Moment hierarchy for the transverse-field Ising ferromagnet on the rhombohedral lattice, J = (−1, −0.4), h = 4

Spins 1/2 with Pauli matrices X, Y, Z sit on the infinite rhombohedral lattice (triangular layers in ABC stacking). Its 3D cell has one site (A), and A(1,−1,0) is A shifted by (1,−1,0) cells. Each cell's six bonds form two symmetry classes:
class 1, J₁ = −1: A–A(1,−1,0), A–A(1,0,1), A–A(0,1,1) (in a layer, making sheets)
class 2, J₂ = −0.4: A–A(1,0,0), A–A(0,1,0), A–A(0,0,1) (between layers, making a connected net)
H = Σ J ZᵢZⱼ − h Σ Xᵢ counts each bond once, with h = 4. Bound the ground-state energy per site, e.

Bounds and proved ranges are rounded outwards (lower ends down, upper ends up). Gaps and percentages come from the printed numbers.

Let z₁, z₂ be the means of ⟨ZZ⟩ over each class and x that of ⟨X⟩ over the sites. Then e = −3z₁ − 1.2 z₂ − 4x. Squares give a first bound. Products are symmetrized, so that anticommuting strings cancel, and a string outside H is bounded by ±1.
Call A site 0 and A(1,−1,0), A(−1,1,0), A(1,0,1), A(−1,0,−1), A(0,1,1), A(0,−1,−1), A(1,0,0), A(−1,0,0), A(0,1,0), A(0,−1,0), A(0,0,1), A(0,0,−1) sites 1 to 12, with T₁ = Z₀Z₁+Z₀Z₂+Z₀Z₃+Z₀Z₄+Z₀Z₅+Z₀Z₆, T₂ = Z₀Z₇+Z₀Z₈+Z₀Z₉+Z₀Z₁₀+Z₀Z₁₁+Z₀Z₁₂ and T₃ = X₀. For V = −1.53 + 0.15 T₁ + 0.05 T₂ + T₃,
  0 ≤ V² = 2.3409 − 0.459 T₁ − 0.153 T₂ − 3.06 T₃ + 0.0225 T₁² + 0.015 T₁T₂ + 0.3 T₁T₃ + 0.0025 T₂² + 0.1 T₂T₃ + T₃².
On average T₁ = 6z₁, T₂ = 6z₂, T₃ = x, T₁² ≤ 24 + 12z₁, T₁T₂ ≤ 24 + 12z₂, T₁T₃ = 0, T₂² ≤ 24 + 12z₁, T₂T₃ = 0 and T₃² = 1, so −2.454 z₁ − 0.738 z₂ − 3.06 x ≥ −4.3009.
Multiplying by 1.222 gives e ≥ −5.2557 + R, with the remainder R = −0.00122 z₁ − 0.29817 z₂ − 0.26068 x (rounded away from zero). Since z₁ ≤ 1, z₂ ≤ 1 and x ≤ 1, R ≥ −0.56007. So e ≥ −5.8158.

Any state bounds e from above. These repeat a unit along the given cell vectors, perhaps with commuting or disjoint gates on top, so that interval arithmetic can evaluate them on the infinite lattice.
optimized unit | repeated by | e ≤
one unentangled spin | (1,0,0) (0,1,0) (0,0,1) | −5.1523
one spin with 6 commuting gates exp(−iθSᶻSᶻ), one a bond, in local axes | (1,0,0) (0,1,0) (0,0,1) | −5.1586
one 14-site cluster | (2,−1,−1) (1,0,2) (0,3,1) | −5.1560
one 16-site cluster joined by four 4-site gates | (3,0,2) (1,−1,−2) (0,2,0) | −5.1575

The matrix ⟨P†Q⟩ over any list of operators is positive semidefinite in every state. A ground state averaged over symmetries keeps its energy, so entries can be equated under translations and 12 point operations, and many vanish or coincide by spin symmetries and time reversal. Optimizing over the remaining entries, or moments, is a semidefinite program, whose dual certificate is verified in interval arithmetic. The list is centred on A, with 1 included, and reach is the sum of an operator's sites' distances from the centre, in bonds. For example, with A, A(1,−1,0), A(1,0,0), A(−1,1,0) as sites 0 to 3, the matrix's real part includes
P \ Q | Z₀ | Z₁ | Z₂ | Z₃ | iY₀
Z₀ | 1 | z₁ | z₂ | z₁ | x
Z₁ | z₁ | 1 | z₂ | ⟨Z₁Z₃⟩ | 0
Z₂ | z₂ | z₂ | 1 | ⟨Z₂Z₃⟩ | 0
Z₃ | z₁ | ⟨Z₁Z₃⟩ | ⟨Z₂Z₃⟩ | 1 | 0
iY₀ | x | 0 | 0 | 0 | 1

rung | operators added (how many) | moments | e ≥ | relative gap to −5.1586 | uncertified z₁, z₂, x | seconds
1 | X, Y, Z to reach 1 (39); H's own bond strings to reach 1 (12) | 36 | −5.2341 | 1.5% | 0.76, 0.75, 0.52 | <0.1
2 | X, Y, Z to reach 2 (165); H's own bond strings to reach 2 (36) | 207 | −5.1928 | 0.66% | 0.77, 0.76, 0.50 | 0.1
3 | other Pauli strings on bonds to reach 2 (288) | 1102 | −5.1650 | 0.12% | 0.77, 0.76, 0.49 | 1
4 | X, Y, Z to reach 3 (441); H's own bond strings to reach 4 (216) | 2615 | −5.1628 | 0.081% | 0.77, 0.76, 0.49 | 19

Starting from rung 3's −5.1650, each group of operators is either dropped or extended by one shell, and the extensions' gains were used to choose rung 4:
operators | e ≥ if dropped | next reach (how many) | moments | e ≥ if extended
X, Y, Z | −5.1731 | 3 (441) | 1802 | −5.1629
H's own bond strings | −5.1650 | 3 (120) | 1465 | −5.1647
other Pauli strings on bonds | −5.1928 | not run | – | –
Dropping other Pauli strings on bonds costs most, 0.0278 or 434% of that rung's gap. Of the extensions that were run, that of X, Y, Z gains most, 0.0021 or 33% of that rung's gap.

Rung 4 raises the −5.8158 worked out above to −5.1628, with a separate certificate that isn't printed. So −5.1628 ≤ e ≤ −5.1586, which is 0.0063 to 0.0105 below the unentangled state's −5.1523. Quantum Monte Carlo on 1000 sites at temperature 1/10 gives an uncertified −5.1583 ± 0.0013, which is 0.0003 above the upper bound, but within its error of it. Minimizing and maximizing a mean under rung 3 and e ≤ −5.1586 bounds it too.
symmetry-averaged mean | rung 4, uncertified | best trial state | proved range
z₁ | 0.767 | 0.769 | 0.726 to 0.803
z₂ | 0.764 | 0.767 | 0.720 to 0.800
x | 0.486 | 0.483 | 0.448 to 0.529
ZZ on A–A(1,1,1) (2 steps) | 0.762 | not run | 0.718 to 0.800
ZZ on A–A(1,1,0) (2 steps) | 0.761 | not run | 0.716 to 0.800
ZZ on A–A(2,1,1) (3 steps) | 0.761 | not run | 0.715 to 0.801
ZZ on A–A(2,−2,1) (3 steps) | 0.762 | not run | not run

At other values of h, rung 3 and a state with commuting gates, its repeating unit and angles chosen afresh for each row, give these bounds, beside the rung's uncertified means:
h | e ≥ | e ≤ | relative gap | z₁ | z₂ | x | ZZ on A–A(1,1,1)
1 | −4.2596 | −4.2595 | 0.0023% | 0.99 | 0.99 | 0.12 | 0.99
2 | −4.4390 | −4.4384 | 0.014% | 0.94 | 0.94 | 0.24 | 0.94
3 | −4.7399 | −4.7376 | 0.049% | 0.87 | 0.87 | 0.36 | 0.87
5 | −5.7176 | −5.7037 | 0.24% | 0.63 | 0.62 | 0.62 | 0.62
6 | −6.4009 | −6.3765 | 0.38% | 0.46 | 0.44 | 0.75 | 0.43
8 | −8.1478 | −8.1269 | 0.26% | 0.12 | 0.08 | 0.96 | 0.06